Euler–Rayleigh sums for a confined well in three dimensions

A particle in three dimensions is kept in r < 1, with ∂ψ/∂n = −4ψ at r = 1. It has H = p² − λv, with ħ = 1 and v = r(1 − r). Enclose the coupling λ₁ above which it has a negative level. Also bound the next such coupling λ₂ with the same symmetry.

Bounds are rounded outwards (lower ones down, upper ones up). Gaps and percentages come from the rounded numbers as printed.

The lowest state f is radial. Here ∇²f = f″ + 2f′/r, with weight r². The wall sets f′(1) = −4f(1). The regular solution of −∇²f = λvf is Σ(−λ)ᵏfₖ, with f₀ = 1, and each rⁿ in vfₖ puts rⁿ⁺²/((n + 2)(n + 3)) into fₖ₊₁. With cₖ = fₖ(1) + fₖ′(1)/4, Σ(−λ)ᵏcₖ is entire of order ½ and equals Π(1 − λ/λⱼ). Newton's identities give sₖ = Σλⱼ⁻ᵏ, and sₖ^(−1/k) < λ₁ < sₖ₋₁/sₖ.

Order 1:
  f₁ = r³/12 − r⁴/20
  c₁ = 7/48 − 1/10 = 11/240
  s₁ = c₁ = 11/240
so λ₁ ≥ 21.81.

Order 2:
  f₂ = r⁶/504 − r⁷/420 + r⁸/1440
  c₂ = 5/1008 − 11/1680 + 1/480 = 1/2016
  s₂ = c₁s₁ − 2c₂ = 121/57600 − 1/1008 = 149/134400
so λ₁ ≥ 30.03 and λ₁ ≤ 41.35.

Order 3:
  f₃ = r⁹/45360 − r¹⁰/25200 + 31r¹¹/1330560 − r¹²/224640
  c₃ = 13/181440 − 1/7200 + 31/354816 − 1/56160 = 2411/1037836800
  s₃ = c₁s₂ − c₂s₁ + 3c₃ = 1639/32256000 − 11/483840 + 2411/345945600 = 161657/4612608000
so λ₁ ≥ 30.557 and λ₁ ≤ 31.633.

So 30.557 ≤ λ₁ ≤ 31.633, a gap of 3.5% of λ₁ itself. Numerically (uncertified) λ₁ ≈ 30.6199. On the same scale the lower bounds 21.810, 30.030 and 30.557 miss it by 29%, 1.9% and 0.21%, and the upper bounds 41.350 and 31.633 by 35% and 3.3%.

Removing the first term from s₂, which works best, gives λ₂ ≥ (149/134400 − 1/31.633²)^(−1/2) ≥ 95.6, against about 171.1 (uncertified).